Error bounds on the quadrupole moment Θ_xx of acrylamide

Acrylamide, C₃H₅NO, is the planar all-trans zigzag CH₂–CH–C(O)–NH₂, numbered 1 to 4 in that order, with O5 on C3. Its chain bonds lie in the yz plane at ±30° to +y, with the even atoms towards +z, and all its angles are 120°. It has C1–C2 = 1.34, C2–C3 = 1.50, C3–N4 = 1.36, C3–O5 = 1.22, C–H = 1.09 and N–H = 1.01 Å. Ĥ is the Coulomb Hamiltonian of 6 π electrons (32 more are frozen) in 5 orbitals: π₁² π₂² π₃² of Hartree–Fock (RHF) in cc-pVDZ, and the 2 virtual π combinations closest to the STO-3G space. Its rounded integrals define a finite-basis problem, not the continuum one. Energies are in mEh, with totals counted from E(RHF) = −245.842 Eh. The Fock levels are π₁ −569 (37% on C3), π₂ −407 (61% on N4), π₃ −381 (41% on C2), π₄ 209 (40% on C1) and π₅ 380 (39% on C3). Percentages are uncertified weights of orbitals on atoms and, below, of vectors in excitations i → a of the RHF determinant (only the largest are listed).

ψ is the lowest of 50 ¹A′ states (in Cs), and A is the quadrupole moment Θ_xx, ½Σq(3x² − r²) over all charges q, about the centre of nuclear charge (in ea₀²). Operators are projected on these states. Atomic orbitals are the valence STO-3G functions, projected on the active orbitals and Löwdin-orthogonalized. Enclose ⟨A⟩ in ψ from the means E, a and standard deviations σ, Δ of Ĥ, A in trial states φ: Ritz vectors in the Hartree–Fock determinant's Krylov spaces. A sharp floor under the second level may be used. Bounds are rounded outwards. Widths are taken from the printed bounds; other table entries, intermediate steps and diagnostics use unrounded values.

As an exception, ratios quoted in the text come from the printed numbers. Bounds on sin θ and the margin after ± are rounded up, and the worst-case cos θ down.

The one-electron matrix of A has the rounded eigenvalues −0.81, 0.86, 2.69, 4.61, 5.82, and the nuclei and frozen electrons add −20.31. Filling the unrounded ones from either end with 3 pairs gives A₋ = −14.9 ≤ A ≤ A₊ = 6. Shell by shell, RHF gives −20.315 (nuclei and frozen electrons) + 2×1.583 (π₁) + 2×3.682 (π₂) + 2×2.606 (π₃) ≈ −4.57. The determinant's Δ² = 2×1.78² (π₁ → π₄) + 2×1.68² (π₃ → π₄) + 2×1.33² (π₃ → π₅) + 2×1.23² (π₁ → π₅) + 2×0.683² (π₂ → π₅) + 2×0.397² (π₂ → π₄) ≈ 4.45², and its σ² = 199² is 17% π₃² → π₄², 14% π₂ π₃ → π₄ π₅ and 11% π₃² → π₅². The second ¹A′ level (51% π₂ → π₄), rounded down, is β = 316. A verified Cholesky factorization of Ĥ − β plus a rank-one term proves that only ψ lies below it (this step needs the whole matrix, and is not timed below).

Write ψ = φ cos θ + χ sin θ, with χ ⊥ φ. Any admixture of levels above β adds to the spread of φ's energy, so (Temple, Eckart) tan θ ≤ σ/(β − E), which for Krylov 2 is 70.87/(316 + 40.5): at worst, sin θ = 0.1950 and cos θ = 0.9808. If B ⪰ 0 has mean b in φ, Cauchy–Schwarz gives ⟨B⟩ ≥ ⟨ψ|B|φ⟩²/b ≥ (b cos θ − Δ sin θ)²/b for a positive bracket (Weinhold). Here a = −4.54 and Δ = 3.866. For B = A + 14.9 the bracket is 10.36×0.9808 − 3.866×0.1950 = 9.41, so ⟨A⟩ ≥ −14.9 + 9.41²/10.36 ≈ −6.4. For B = 6 − A the bracket is 10.54×0.9808 − 3.866×0.1950 = 9.58, so ⟨A⟩ ≤ 6 − 9.58²/10.54 ≈ −2.7. Without Δ, the bound a ± (A₊ − A₋) sin θ = −4.54 ± 4.08 is 2.2 times as wide.

The same steps for each trial state, with the milliseconds taken to find it, give:
φ | dimension | ms | E | σ | a | Δ | sin θ ≤ | lower | upper
RHF | 1 | <0.1 | 0.0 | 199 | −4.57 | 4.45 | 0.533 | −11.0 | 2.0
Krylov 2 | 2 | 0.1 | −40.5 | 70.9 | −4.54 | 3.87 | 0.195 | −6.4 | −2.7
Krylov 4 | 4 | 0.2 | −45.5 | 12.8 | −4.54 | 3.81 | 0.0353 | −4.82 | −4.25
Krylov 6 | 6 | 0.3 | −45.7 | 3.76 | −4.51 | 3.81 | 0.0105 | −4.59 | −4.42
Krylov 8 | 8 | 0.4 | −45.7 | 0.676 | −4.498 | 3.81 | 0.00187 | −4.513 | −4.483
Krylov 12 | 12 | 0.6 | −45.7 | 0.0355 | −4.4967 | 3.81 | 9.82×10⁻⁵ | −4.4975 | −4.4959

The RHF value, −4.57252, is first excluded by Krylov 8, and Krylov 12 proves that correlation in this space raises ⟨A⟩ by 0.0750 to 0.0767 ea₀². ⟨A⟩ is negative, as Krylov 2 is the first to prove. The width at Krylov 12 is 2.1% of 0.0757, the distance from RHF's −4.5725 to the uncertified true −4.4968.

Diagonalization (uncertified) gives E₀ = −45.68 and ⟨A⟩ = −4.49676, and locates the slack. For some of the trial states, the table compares the bound on sin θ that an exact E₀ would allow with the true value, and then shows what the error χ is made of and how much it changes ⟨A⟩:
φ | E − E₀ | Eckart's √((E − E₀)/(β − E₀)) | true sin θ | χ | cosine of χ and (A − a)φ | linear term, sin 2θ ⟨χ, Aφ⟩ | ⟨A⟩ − a
Krylov 2 | 5.2 | 0.12 | 0.086 | 49% doubles | 0.072 | 0.048 | 0.039
Krylov 4 | 0.22 | 0.025 | 0.021 | 84% singles | 0.26 | 0.041 | 0.041
Krylov 6 | 0.013 | 0.0059 | 0.0042 | 48% doubles | 0.35 | 0.011 | 0.011
Krylov 8 | 0.00049 | 0.0012 | 0.00091 | 68% singles | 0.22 | 0.0015 | 0.0015

At Krylov 4, the bound on sin θ is 1.7 times the truth: it allows for an error only 362 above E₀, while the root-mean-square excitation is 611.

With Krylov 12's sin θ ≤ 9.82×10⁻⁵, other observables are bounded too:
observable | range | RHF | a | Δ | lower | upper
number of promoted electrons, the total occupation of the orbitals that RHF leaves empty | [0, 4] | 0 | 0.11171 | 0.462 | 0.11162 | 0.11181
C3–N4 π bond order, ½(u†v + v†u) summed over spin, for their atomic p_x orbitals u and v | [−1, 1] | 0.5004 | 0.48534 | 0.457 | 0.48524 | 0.48543

Varying C1–C2, with new orbitals, Krylov 12 gives:
C1–C2 | β − E | σ | sin θ ≤ | range | a | Δ | lower | upper
1.20 Å | 386 | 0.0290 | 7.53×10⁻⁵ | [−13.5, 5.9] | −3.8974 | 3.65 | −3.8980 | −3.8968
1.34 Å | 362 | 0.0355 | 9.82×10⁻⁵ | [−14.9, 6] | −4.4967 | 3.81 | −4.4975 | −4.4959
1.50 Å | 324 | 0.0576 | 0.000178 | [−16.5, 6.2] | −5.1127 | 4.00 | −5.1142 | −5.1112
1.60 Å | 302 | 0.0789 | 0.000262 | [−17.5, 6.4] | −5.4488 | 4.11 | −5.4510 | −5.4466

So ⟨A⟩ falls at each step from 1.20 Å to 1.60 Å.